Gap of a frustration-free condensate with 4 modes

N bosons with annihilators a, b, c, d have the Hamiltonian H/N, where H = B₁†B₁ + B₂†B₂ + B₃†B₃ + B₄†B₄ + B₅†B₅ + B₆†B₆ + B₇†B₇ and
B₁ = ab − ac
B₂ = 2ac − ad
B₃ = b² − bc
B₄ = 2b² − cd
B₅ = 4b² − d²
B₆ = bd − 2c²
B₇ = 2cd − d²
Bound the least nonzero level Δ as N → ∞.

All bounds are rounded outwards (lower ones down, upper ones up).

H is a sum of positive terms hᵢⱼ, one for each pair of particles. On monomials in the creation operators it acts by differentiation, and is an integer matrix. It conserves n(b) + n(c) + n(d). Two particles: H = [[1,−1,0], [−1,5,−2], [0,−2,1]] on ab,ac,ad; H = [[42,−1,−2,−8], [−2,1,0,0], [−4,0,5,−4], [−8,0,−2,4]] on b²,bc,cd,d²; H = [[1,−4], [−2,8]] on bd,c²; and H = 0 on any other pair. So a pair term has norm at most 43.788.

Upper bounds. A condensate φ on which every B vanishes has zero energy. Move one boson to an eigenvector of the weighted sum of ∇B∇Bᵀ/|φ|². That state is an eigenstate of H/N up to an error of order 1/√N, so each nonzero eigenvalue x is at least Δ. A search for condensates with low x gave these examples. By amplitudes a:b:c:d,
1:0:0:0 has [[0,0,0,0], [0,1,−1,0], [0,−1,5,−2], [0,0,−2,1]], x²(x − 1)(x − 6) = 0, so Δ ≤ 1.
0:1:1:2 has [[0,0,0,0], [0,85,−17,−34], [0,−17,37,−10], [0,−34,−10,22]]/6, x²(x − 7)(x − 17) = 0, so Δ ≤ 7.
6:1:1:2 has [[0,0,0,0], [0,121,−53,−34], [0,−53,217,−82], [0,−34,−82,58]]/42, x²(49x² − 462x + 977) = 0, so Δ ≤ (33 − 4√7)/7 ≤ 3.203.
1:1:1:2 has [[0,0,0,0], [0,86,−18,−34], [0,−18,42,−12], [0,−34,−12,23]]/7, x²(49x² − 1057x + 4932) = 0, so Δ ≤ 6.827.
1:2:2:4 has [[0,0,0,0], [0,341,−69,−136], [0,−69,153,−42], [0,−136,−42,89]]/25, x²(625x² − 14575x + 71118) = 0, so Δ ≤ 6.952.

Lower bounds. H² sums products of pair terms that coincide (≥ 0), share one particle (T) or are disjoint (R ≥ 0). If T + tR ≥ κH for n particles and some fixed t, averaging over the n-subsets of N particles gives T + tR(n − 3)/(N − 3) ≥ κH(N − 2)/(n − 2). For large N the left side is at most H², so Δ ≥ κ/(n − 2). For n = 3, κ is the least generalized eigenvalue away from the zero mode. On the classes of connected states on which H acts:
a²b,a²c,a²d: H = [[2,−2,0], [−2,10,−4], [0,−4,2]], T = [[4,−12,4], [−12,60,−24], [4,−24,10]], (κ − 1)(κ − 6) = 0, κ = 1
ab²,abc,abd,ac²,acd,ad²: H = [[44,−2,0,0,−2,−8], [−4,7,−2,−2,0,0], [0,−2,3,−4,−1,0], [0,−1,−2,18,−2,0], [−4,0,−1,−4,11,−8], [−8,0,0,0,−4,6]], T = [[174,−53,4,12,0,−24], [−106,28,−4,−30,8,16], [8,−4,6,−40,0,4], [12,−15,−20,210,−44,16], [0,8,0,−88,94,−76], [−24,8,2,16,−38,34]], 339κ⁵ − 8580κ⁴ + 64298κ³ − 100785κ² − 338013κ + 179845 = 0, κ = −1.789
b³,b²c,b²d,bc²,bcd,bd²,c³,c²d,cd²,d³: H = [[126,−2,0,0,−2,−8,0,0,0,0], [−6,44,0,−2,0,0,0,−4,−8,0], [0,0,44,−4,−1,0,0,0,−4,−24], [0,−2,−4,10,0,0,0,0,0,0], [−12,0,−2,0,7,−4,−12,0,0,0], [−24,0,0,0,−2,6,0,−4,0,0], [0,0,0,0,−2,0,24,0,0,0], [0,−4,0,0,0,−4,0,18,−4,0], [0,−8,−4,0,0,0,0,−4,14,−12], [0,0,−8,0,0,0,0,0,−4,12]], T = [[10590,−254,4,4,−172,−688,24,40,16,0], [−762,188,40,−22,8,48,0,−60,−88,96], [12,40,306,−180,−8,4,12,16,20,−216], [12,−22,−180,42,4,0,0,0,16,96], [−1032,16,−16,8,54,48,−264,16,0,0], [−2064,48,4,0,24,146,24,−60,16,0], [24,0,4,0,−44,8,384,0,0,0], [120,−60,16,0,8,−60,0,218,−92,48], [48,−88,20,16,0,16,0,−92,170,−204], [0,32,−72,32,0,0,0,16,−68,120]], κ = −5.465
That proves nothing.
For n = 4, t = 1, κ is the least generalized eigenvalue away from the zero mode. On the classes of connected states on which H acts:
a³b,a³c,a³d: H = [[3,−3,0], [−3,15,−6], [0,−6,3]], T + R = [[12,−36,12], [−36,180,−72], [12,−72,30]], (κ − 2)(κ − 12) = 0, κ = 2
a²b²,a²bc,a²bd,a²c²,a²cd,a²d²: H = [[46,−3,0,0,−2,−8], [−6,13,−4,−4,0,0], [0,−4,5,−4,−2,0], [0,−2,−2,28,−4,0], [−4,0,−2,−8,17,−12], [−8,0,0,0,−6,8]], T + R = [[360,−122,12,28,0,−48], [−244,144,−40,−124,28,32], [24,−40,30,−64,−16,16], [28,−62,−32,640,−152,48], [0,28,−16,−304,294,−216], [−48,16,8,48,−108,92]], κ = −0.8874
the 10 states connected to ab³: κ = −1.499
the 15 states connected to b⁴: κ = −2.956
That proves nothing.

Lower bounds on Δ as n grows. Knabe's version uses only the n-particle gap ε and the pair term's norm, and the other columns are κ/(n − 2):
n | largest matrix | gap ε of H ≥ | Knabe (ε − 43.788)/(n − 2) | t = 0 | t = 1 | t = 100 | seconds
3 | 10 | 1.669 | none | fails (≈ −5.5) | fails (≈ −5.5) | fails (≈ −5.5) | 0.03
4 | 15 | 3 | none | fails (≈ −2.7) | fails (≈ −1.5) | 1 | 0.04
5 | 21 | 4 | none | fails (≈ −1.7) | fails (≈ −0.080) | 1 | 0.05
7 | 36 | 6 | none | fails (≈ −0.49) | 0.528 | 1 | 0.09
10 | 66 | 9 | none | 0.226 | 0.790 | 1 | 0.3
15 | 136 | 13.99 | none | 0.488 | 0.956 | 0.999999 | 0.4
25 | 351 | 23.99 | none | 0.636 | 0.999999 | 0.999999 | 3

So Δ = 1 exactly. A worst state (uncertified) at n = 25, t = 100 has mean composition 96:3:≈0:1%, against 100:0:0:0% for the best condensate above.